A donor in a parabolic well and a perpendicular magnetic field

The confinement has ω_z = 0.25, and B = 3 lies along z. In effective atomic units and without spin, H = ½(p + A)² + 0.03125z² − 1/r, with A = (−1.5y, 1.5x, 0). Enclose E, the lowest level with L_z = m = −2 and odd parity under z → −z, in the 3D continuum.

Bounds, including intermediate ones, are rounded outwards (lower ones down, upper ones up). Gaps and percentages come from the printed numbers.

In this sector H = H₀ − 1/r with H₀ = ½p² + 1.125ρ² + 0.03125z² − 3, where ρ² = x² + y². Its transverse frequency is 1.5. Its spectrum in the sector starts at E₀ = 3·1.5 + 1.5·0.25 − 3 = 1.875.

Dropping the harmonic terms leaves the Coulomb level n = 4, so E ≥ −1/32 − 3. By the diamagnetic inequality in the half-space z > 0, 0.13(p + A)² − 1/r ≥ −0.125/0.26. The rest of H is at least 1.4325, so E ≥ 0.9517. The tangent 1.125ρ² ≥ 2.9915 − 1.98875/ρ² turns |m| = 2 into 0.15 and n into 2.15, so dropping the well in z, E ≥ −0.1167. Giving 0.05p² to the attraction puts its level n = 4 at −0.03125/0.1. Then H₀ − 0.05p² starts at 4.875·√0.9 − 3 ≥ 1.6248. Together, E ≥ 1.3123. From above, the trial function r³ e^(−λr) with nℓ = 4f has ⟨H⟩ = 0.5λ² − 0.25λ − 3 + (1095/64)/λ², and λ = 2.5 gives E ≤ 2.2375.

To prove E ≥ ε, show that H − ε has no negative eigenvalue. For a share t of the kinetic energy, write H − ε = [t(p² + λ²)/2 − 1/r] + W. The bracket is diagonal in the Sturmians, which are Coulomb functions with the common exponent λ and ⟨1/r⟩ = 1. Its entries are tλn − 1, with n = radial nodes + ℓ + 1, so only the first few are negative. If W ≥ 0, then W ≥ WP(PWP)⁻¹PW for any projector P (Aronszajn), and with P on a few Sturmians that leaves a finite matrix. For one function φ, with w = ⟨s, Wφ⟩ on each Sturmian s, the determinant changes sign, so that one negative eigenvalue is lifted, if ⟨φ, Wφ⟩ + Σw²/(tλn − 1) < 0. Sturmians left out of a table have w = 0.

Take t = 0.092, λ = 2.5 and ε = 1.357. Then H₀ − 0.046p² starts at 4.875·√0.908 − 3 ≥ 1.6453. That is at least ε + tλ²/2 = 1.6445, so W ≥ 0. For the single Sturmian φ with nℓ = 4f,
  Wφ = [9.08/r − 7.482 + 1.125ρ² + 0.03125z²]φ.
The table has each operator's element between s and φ at λ = 1. By scaling, w is their sum with the weights −7.482/2.5 = −2.9928, 1.125/2.5³ = 0.072 and 0.03125/2.5³ = 0.002, plus 9.08 for s = φ.
s (nℓ) | overlap | ρ² | z² | w | tλn − 1 | w²/(tλn − 1)
4f | 4 | 60 | 30 | 1.489 | −0.08 | −27.71
5f | −√2 | −45√2 | −45√2/2 | −0.4132 | 0.15 | 1.138
6f | 0 | 30 | 15 | 2.190 | 0.38 | 12.62
6h | 0 | −12√5 | 12√5 | −1.878 | 0.38 | 9.281
7f | 0 | −√30 | −√30/2 | −0.3998 | 0.61 | 0.2620
7h | 0 | 2√15 | −2√15 | 0.5422 | 0.61 | 0.4819
The last column and ⟨φ, Wφ⟩ = 1.489 add up to −2.4 < 0. That lifts the bracket's only negative entry, so E ≥ 1.357.

Now P takes all Sturmians with n ≤ N. The upper bound is Rayleigh–Ritz's in the same shells, with its own λ, and both are checked in interval arithmetic.
N | functions | λ | t | lower | upper | gap/binding | seconds, given λ
4 | 1 | 2.7 | 0.082 | 1.362 | 2.24 | 2.0 | 0.01
5 | 2 | 3.5 | 0.058 | 1.376 | 2.08 | 1.6 | 0.009
6 | 4 | 2.9 | 0.07 | 1.406 | 1.68 | 0.63 | 0.01
8 | 9 | 2.9 | 0.0675 | 1.423 | 1.520 | 0.22 | 0.01
10 | 16 | 4 | 0.0423 | 1.4318 | 1.470 | 0.088 | 0.01
13 | 30 | 3 | 0.0626 | 1.4381 | 1.4469 | 0.020 | 0.01
17 | 56 | 4 | 0.04165 | 1.43915 | 1.43989 | 0.0017 | 0.03
23 | 110 | 4 | 0.04164 | 1.4392629 | 1.4392799 | 3.9e-5 | 0.07
31 | 210 | 5 | 0.02913 | 1.43926981 | 1.439270410 | 1.4e-6 | 0.2
43 | 420 | 5 | 0.029 | 1.439270388261 | 1.439270388330 | 1.6e-10 | 0.2
The binding energy obeys 0.435729611670 ≤ E₀ − E ≤ 0.435729611739, and relative gaps use its lower end. The earlier lower bounds fall short of the best upper one by 1030% (free atom), 112% (diamagnetic inequality), 357% (tangent), 29% (shared kinetic energy) and 19% (one-function projection). For a host like ZnO (mass 0.27, permittivity 8) the energy unit is 115 meV, so this level lies about 50.1 meV below E₀ at 803 T.

Keeping only the lowest angular momenta, at N = 23 and the same λ, with t searched afresh:
max ℓ | its weight in ψ at N = 43 (uncertified) | lower | upper
3 | 0.6090 | 1.372 | 1.97
5 | 0.2731 | 1.418 | 1.62
7 | 0.0867 | 1.4323 | 1.503
9 | 0.0236 | 1.4371 | 1.462
11 | 0.0058 | 1.43866 | 1.4465

The best Ritz function's moments (uncertified), with the first trial's in brackets, are ⟨1/r⟩ ≈ 0.462 (0.625), ⟨ρ²⟩ ≈ 1.96 (2.40) and ⟨z²⟩ ≈ 4.28 (1.20).

Other levels, bounded the same way:
sector | level | lower | upper | level − E ≥ | ≤
m = 0, even in z | 1 | 0.35077 | 0.35080 | −1.08851 | −1.08847
m = 0, odd in z | 1 | 1.31403 | 1.31405 | −0.12525 | −0.12522
m = −1, even in z | 1 | 0.82594 | 0.82595 | −0.61334 | −0.61332

The sector's lowest level of H + gρ² is concave in g, and its slope is the mean ⟨ρ²⟩. So the chords between lower bounds at ±g and E ≤ 1.439270388330 enclose that mean.
g | lower at g | lower at −g | mean ≥ | ≤
0.3 | 1.992403211907 | 0.807923894891 | 1.84 | 2.11
0.03 | 1.497598546637 | 1.380177109011 | 1.944 | 1.970
0.003 | 1.445137137907 | 1.433395989045 | 1.9555 | 1.9582
The magnetic moment is −dE/dB = 1 − 0.75⟨ρ²⟩, so it lies between −0.4687 and −0.4666.